Choosing moments to bound the energy of a 12-site piece of the triangular lattice in the Hubbard model

The sites, with one orbital each, lie on a triangular grid:

   1       2   3
 4   5       6
   7   8   9  10
11  12

The 18 nearest-neighbour bonds are 2–3, 4–5, 7–8–9–10, 11–12, 1–4, 1–5, 2–6, 3–6, 4–7, 5–7, 5–8, 6–9, 6–10, 7–11, 7–12 and 8–12. The Hamiltonian is H = −t Σ hᵢⱼ + U Σ nᵢ↑nᵢ↓, where hᵢⱼ = Σσ (c†ᵢσ cⱼσ + h.c.) hops along a bond. Here t = 1 and U = 8, so energies are in units of t.

E₀ is the lowest energy of this finite lattice model with eight electrons. Which of 11 families of constraints raise a lower bound on it most cheaply?

Bounds are rounded outwards (lower ones down, upper ones up). Unless stated otherwise, gaps and percentages come from the printed numbers.

The one-electron levels are −3.462, −2.581, −1.611, −1.128, −0.231, 0.544, 1 (three times), 1.516, 1.839 and 2.112, so eight free electrons close a shell below a gap of 0.897, at a total of −17.56. With the interaction, the best determinant found, which breaks spin symmetry with |n↑ − n↓| up to 0.79, gives E₀ ≤ −9.206, and a Lanczos vector of spin 0 over 245,025 determinants gives E₀ ≤ −12.173. Their difference, 2.967, serves as the correlation energy.

A ground state makes the matrix ⟨A†B⟩ positive semidefinite for A, B in any list of operators, and has ⟨A†(Σnᵢ − 8)⟩ = 0, so the least ⟨H⟩ under these conditions is a lower bound. The first list has 1, cᵢσ, nᵢ, nᵢ↑nᵢ↓, cᵢ↑cᵢ↓, the spins Sᵢ and their adjoints. Averaging over spin rotations and the symmetry (2↔3) leaves 413 unknown moments, and the bound is −17.562, which up to rounding is no better than dropping the interaction. No state has the optimal moments found. They make site 9 empty, single and double with probabilities p₀ = 0.130, p₁ = 0.870 and p₂ = 0.000, for which Cauchy–Schwarz limits √(⟨h₆₉⟩² + ⟨h₈₉⟩² + ⟨h₉,₁₀⟩²) to √(8p₁)(√p₀ + √p₂) = 0.95, yet they have √(0.865² + 0.889² + 1.413²) = 1.88.

At site 4 the equations of motion are
  [c₄↑, H] = −c₁↑ − c₅↑ − c₇↑ + 8n₄↓c₄↑,
  [n₄↓c₄↑, H] = 8n₄↓c₄↑ − (n₄↓c₁↑ − S⁻₄c₁↓ + c†₁↓c₄↑c₄↓) − (n₄↓c₅↑ − S⁻₄c₅↓ + c†₅↓c₄↑c₄↓) − (n₄↓c₇↑ − S⁻₄c₇↓ + c†₇↓c₄↑c₄↓).
They suggest some of these 11 candidates, each taken together with adjoints, spin-rotated images and i ↔ j:
- Hubbard operators: nᵢ↓cᵢ↑ on the 12 sites
- bond hops: c†ᵢσ cⱼσ′ on the 18 bonds
- bond pairs: cᵢσ cⱼσ′ on the 18 bonds
- spin-dressed electrons: Sᶻᵢcⱼ↑ + S⁻ᵢcⱼ↓ on the 18 bonds
- pair-dressed holes: c†ⱼ↓cᵢ↑cᵢ↓ on the 18 bonds
- spin-3/2 operators: S⁺ᵢcⱼ↓ on the 18 bonds
- assisted hops: Σσ (nᵢ,−σ − ½)c†ᵢσ cⱼσ on the 18 bonds
- distant pair dressings: c†ₖ↓cᵢ↑cᵢ↓ on the 17 pairs i, k two bonds apart
- distant pairs: cᵢσ cₖσ′ on the 17 pairs i, k two bonds apart
- two-site density matrices: ρ ⪰ 0 on the 18 bonds
- three-site density matrices: ρ ⪰ 0 on the 28 connected triples

Each round tries every candidate left. The table gives the share of the remaining gap that it closes, and in brackets the moments that it adds. Of those that close at least 2% and a third of the round's largest share, the best per added moment is kept. A row ends when its family is kept, and too large means over 3500 moments. Nothing tried in round 5 reaches 2%, so we stop there. Figures for sets whose bounds aren't printed use unrounded values.

candidate | round 1 | round 2 | round 3 | round 4 | round 5
Hubbard operators | 76% (167) | 69% (117)
bond hops | 64% (929) | 59% (896) | 19% (896) | 3% (799) | too large
bond pairs | 20% (447) | 10% (414) | 0% (414) | 0% (375) | 1% (278)
spin-dressed electrons | 0% (829) | 27% (779) | 67% (1040)
pair-dressed holes | 53% (774) | 36% (741) | 17% (1041) | 27% (1748) | too large
spin-3/2 operators | 0% (628) | 2% (594) | 1% (594) | 6% (346) | 0% (346)
assisted hops | 48% (1737) | 26% (1687) | 10% (1672) | 2% (1633) | too large
distant pair dressings | 1% (670) | 1% (670) | 10% (914) | 5% (1638) | too large
distant pairs | 0% (383) | 1% (383) | 1% (353) | 0.2% (353) | 0% (334)
two-site density matrices | 35% (50)
three-site density matrices | 68% (1837) | 51% (1787) | 42% (1742) | 34% (1434)

round | added | moments | largest block | seconds for the kept set | E₀ ≥ | gap/correlation energy
1 | two-site density matrices | 463 | 22 | 0.2 | −15.666 | 118%
2 | Hubbard operators | 580 | 22 | 0.3 | −13.273 | 37%
3 | spin-dressed electrons | 1620 | 55 | 3.1 | −12.537 | 12%
4 | three-site density matrices | 3054 | 55 | 12 | −12.412 | 8.1%

The spin-dressed electrons work together with the two-site density matrices: they raise the bound by under 0.001 in round 1, but by 0.955 in round 2. Once the Hubbard operators are in, the gain from bond hops falls from 2.053 to 0.213. Leaving one family out of the final set multiplies its gap by 1.00 (two-site density matrices), 3.8 (Hubbard operators), 2.7 (spin-dressed electrons) and 1.52 (three-site density matrices).

Here are some uncertified moments of the optima found, beside the symmetry-averaged trial state's. Some spin correlations are left out.

moment | round 1 | round 2 | round 4 | trial state
⟨n₁⟩ | 0.635 | 0.681 | 0.651 | 0.642
⟨n₂⟩ | 0.610 | 0.691 | 0.721 | 0.759
⟨n₄⟩ | 0.679 | 0.632 | 0.641 | 0.639
⟨n₅⟩ | 0.698 | 0.623 | 0.628 | 0.625
⟨n₆⟩ | 0.778 | 0.652 | 0.668 | 0.663
⟨n₇⟩ | 0.749 | 0.622 | 0.606 | 0.595
⟨n₈⟩ | 0.744 | 0.706 | 0.636 | 0.577
⟨n₁↑n₁↓⟩ | 0.012 | 0.015 | 0.017 | 0.018
⟨n₂↑n₂↓⟩ | 0.011 | 0.017 | 0.021 | 0.024
⟨n₄↑n₄↓⟩ | 0.013 | 0.016 | 0.021 | 0.022
⟨n₅↑n₅↓⟩ | 0.011 | 0.020 | 0.026 | 0.027
⟨n₆↑n₆↓⟩ | 0.020 | 0.016 | 0.033 | 0.034
⟨n₇↑n₇↓⟩ | 0.004 | 0.026 | 0.028 | 0.029
⟨n₈↑n₈↓⟩ | 0.006 | 0.015 | 0.020 | 0.020
⟨h₁₄⟩ | 1.020 | 1.027 | 0.997 | 1.000
⟨h₁₅⟩ | 0.980 | 0.888 | 0.926 | 0.949
⟨h₂₃⟩ | 1.048 | 1.054 | 1.048 | 1.054
⟨h₂₆⟩ | 0.980 | 0.868 | 0.866 | 0.877
⟨h₄₅⟩ | 0.956 | 0.922 | 0.976 | 1.016
⟨h₄₇⟩ | 0.847 | 0.590 | 0.519 | 0.464
⟨h₅₇⟩ | 0.855 | 0.617 | 0.609 | 0.591
⟨S₁·S₄⟩ | – | – | −0.193 | −0.206
⟨S₁·S₅⟩ | – | – | −0.160 | −0.164
⟨S₂·S₃⟩ | – | – | −0.312 | −0.365
⟨S₂·S₆⟩ | – | – | −0.140 | −0.142
⟨S₄·S₅⟩ | – | – | −0.187 | −0.199
⟨S₄·S₇⟩ | – | – | −0.035 | −0.027

With the multipliers checked in interval arithmetic, the families kept give −12.412 ≤ E₀ ≤ −12.173. For other values of U, here is the bracket with the first list and Hubbard operators, and the share of it that one more family closes. Families that would need 1800 moments or more in the original model are left out.

U | −8 | −2 | 1 | 2 | 4 | 16
E₀ ≤ | −37.388 | −20.847 | −16.328 | −15.323 | −13.844 | −10.801
E₀ ≥ | −38.440 | −21.147 | −16.420 | −15.622 | −14.573 | −12.550
bond hops | 0.1% | 5% | 13% | 19% | 18% | 12%
bond pairs | 0% | 0% | 0% | 0% | 0% | 0.2%
spin-dressed electrons | 9% | 40% | 70% | 71% | 70% | 67%
pair-dressed holes | 17% | 21% | 28% | 26% | 19% | 8%
spin-3/2 operators | 0% | 0% | 0% | 0% | 0% | 0%
distant pair dressings | 9% | 24% | 28% | 24% | 16% | 8%
distant pairs | 0% | 0% | 0% | 0% | 0% | 0%
two-site density matrices | 1% | 2% | 7% | 12% | 14% | 13%